Exactly solvable pieces for the spin-1/2 Heisenberg model on the tetragonal lattice, J = (1, 1/3)

Spins 1/2 sit on the infinite tetragonal lattice (square layers in a simple stack). Its 3D cell has one site (A), and A(1,0,0) is A shifted by (1,0,0) cells. Each cell's three bonds form two symmetry classes:
class 1, J₁ = 1: A–A(1,0,0), A–A(0,1,0) (in a layer, making sheets)
class 2, J₂ = 1/3: A–A(0,0,1) (between layers, making chains)
H = Σ J Sᵢ·Sⱼ counts each bond once, with ħ = 1. Bound the ground-state energy per site, e.

Decimal bounds are rounded outwards (lower ones down, upper ones up). Gaps and percentages come from the printed numbers.

Let cₖ be the mean of ⟨S·S⟩ over class k. The classes have 2 and 1 bonds per site, so e = 2c₁ + (1/3)c₂. An operator inequality on a small piece, averaged over its symmetry copies, constrains c₁ and c₂ in any state. Minimizing e under such constraints gives a lower bound. A piece's sites are numbered as listed, and a sum of spins shares its letter with its quantum number.

Single bonds allow −3/4 ≤ c₁, c₂ ≤ 1/4, so e ≥ −7/4, with the optimum c = (−3/4, −3/4).

Stars.
(a) On the four-arm star {A, A(1,0,0), A(−1,0,0), A(0,1,0), A(0,−1,0)}, K = S₂+S₃+S₄+S₅ and T = S₁+K give S₁·K = (1/2)T(T+1) − (1/2)K(K+1) − 3/8, with minimum −3/2 at (K, T) = (2, 3/2) (next −1 at (1, 1/2), then 0 at (0, 1/2)). Its four bonds of class 1 give 4c₁ ≥ −3/2, which the last optimum's −3 violates.
(b) On the six-arm star {A, A(1,0,0), A(−1,0,0), A(0,1,0), A(0,−1,0), A(0,0,1), A(0,0,−1)}, K = S₂+…+S₇ and T = S₁+K give S₁·K = (1/2)T(T+1) − (1/2)K(K+1) − 3/8, with minimum −2 at (K, T) = (3, 5/2) (next −3/2 at (2, 3/2), then −1 at (1, 1/2)). Its bonds 1–2, 1–3, 1–4, 1–5 (class 1) and 1–6, 1–7 (class 2) give 4c₁ + 2c₂ ≥ −2, which the last optimum's −9/2 violates.
By (a) and (b), e = (1/3)(4c₁) + (1/6)(4c₁ + 2c₂) ≥ −1/2 − 1/3 = −5/6, now at c = (−3/8, −1/4).

Complete multipartite pieces.
(c) On the square {A, A(1,1,0), A(1,0,0), A(0,1,0)} (opposite corners first), K = S₁+S₂, L = S₃+S₄ and T = K+L give K·L = (1/2)T(T+1) − (1/2)L(L+1) − (1/2)K(K+1), with minimum −2 at (K, L, T) = (1, 1, 0) (next −1 at (1, 1, 1)). Its four bonds of class 1 give 4c₁ ≥ −2, which the last optimum's −3/2 satisfies.
They gain nothing, as c = (−3/8, −1/4) still satisfies both inequalities kept for these pieces. The other is 2c₁ + 2c₂ ≥ −2, from equal weights on the square {A, A(1,0,1), A(1,0,0), A(0,0,1)} (opposite corners first).

Trial states give upper bounds.
Put A up, reversing with each step along the first, second or third axis. Then 2 of 2 and 1 of 1 bonds are antiparallel, so c = (−1/4, −1/4) and e ≤ −7/12 < −0.5833.
On each antiparallel bond of class 1, with i up and j down, now apply exp(−2iθ SˣᵢSʸⱼ), and write s = sin θ, u = cos θ. These gates commute, and a partner of spin S shortens a site's mean spin by u^(2S). Summing 2S over a site's partners gives m = 4. With g = uᵐ⁻¹, a gated bond's ⟨S·S⟩ is multiplied by gᵢgⱼ + s(gᵢ + gⱼ), and any other's by u^(2S) for each partner that its ends don't share:
  c₁ = −(1/4)u⁶ − (1/2)su³
  c₂ = −(1/4)u⁸
At s = 0.23, c ≈ (−0.3184, −0.2012) and e ≤ −0.7038.
Or isolate the square {A, A(1,1,0), A(1,0,0), A(0,1,0)}, repeated by (1,1,−1), (1,0,1) and (1,−1,−1). Rotation-averaged ground states make all other bonds vanish. On {A, A(1,1,0), A(1,0,0), A(0,1,0)}, the levels are those of (c). So e ≤ (−2)/4 = −1/2 = −0.5.

Each row keeps the pieces above it, except in the last column. Gaps run from the exact fractions above to the −0.7038 of the gated state, relative to its magnitude.
pieces added | inequalities kept for these pieces (the strongest for each left side) | e ≥ | gap | e ≥ from these and single bonds
single bonds | 4 | −1.7500 | 149% | −1.7500
stars | 6 | −0.8334 | 18% | −0.8334
complete multipartite pieces | 2 | −0.8334 | 18% | −1.1667
The last column also rests on:
  for complete multipartite pieces, e = (5/12)(4c₁) + (1/6)(2c₁ + 2c₂) ≥ −5/6 − 1/3 = −7/6
Of the inequalities kept in all rows together, four aren't printed above, as no bound in the table needs them.

So −0.8334 ≤ e ≤ −0.7038. The gated state leaves slack 0.2264 in (a) and 0.3240 in (b). Multiplied by 1/3 and 1/6, that is 58% and 42% of the gap of 0.1296. With e ≤ −0.7038, single bonds and the lettered inequalities force −0.375 ≤ c₁ ≤ −0.277; −0.445 ≤ c₂ ≤ 0.139. Separable pairs have c₁ ≥ −1/4, so there are entangled bonds in class 1.

Varying J₂ alone also uses:
  2c₁ + 2c₂ ≥ −3/2, from equal weights on the four-arm star {A, A(1,0,0), A(−1,0,0), A(0,0,1), A(0,0,−1)}
The bound is then a broken line:
J₂ | optimal c | e ≥
0 to 1 | (−3/8, −1/4) | −3/4 − (1/4)J₂
1 to 2 | (−1/4, −1/2) | −1/2 − (1/2)J₂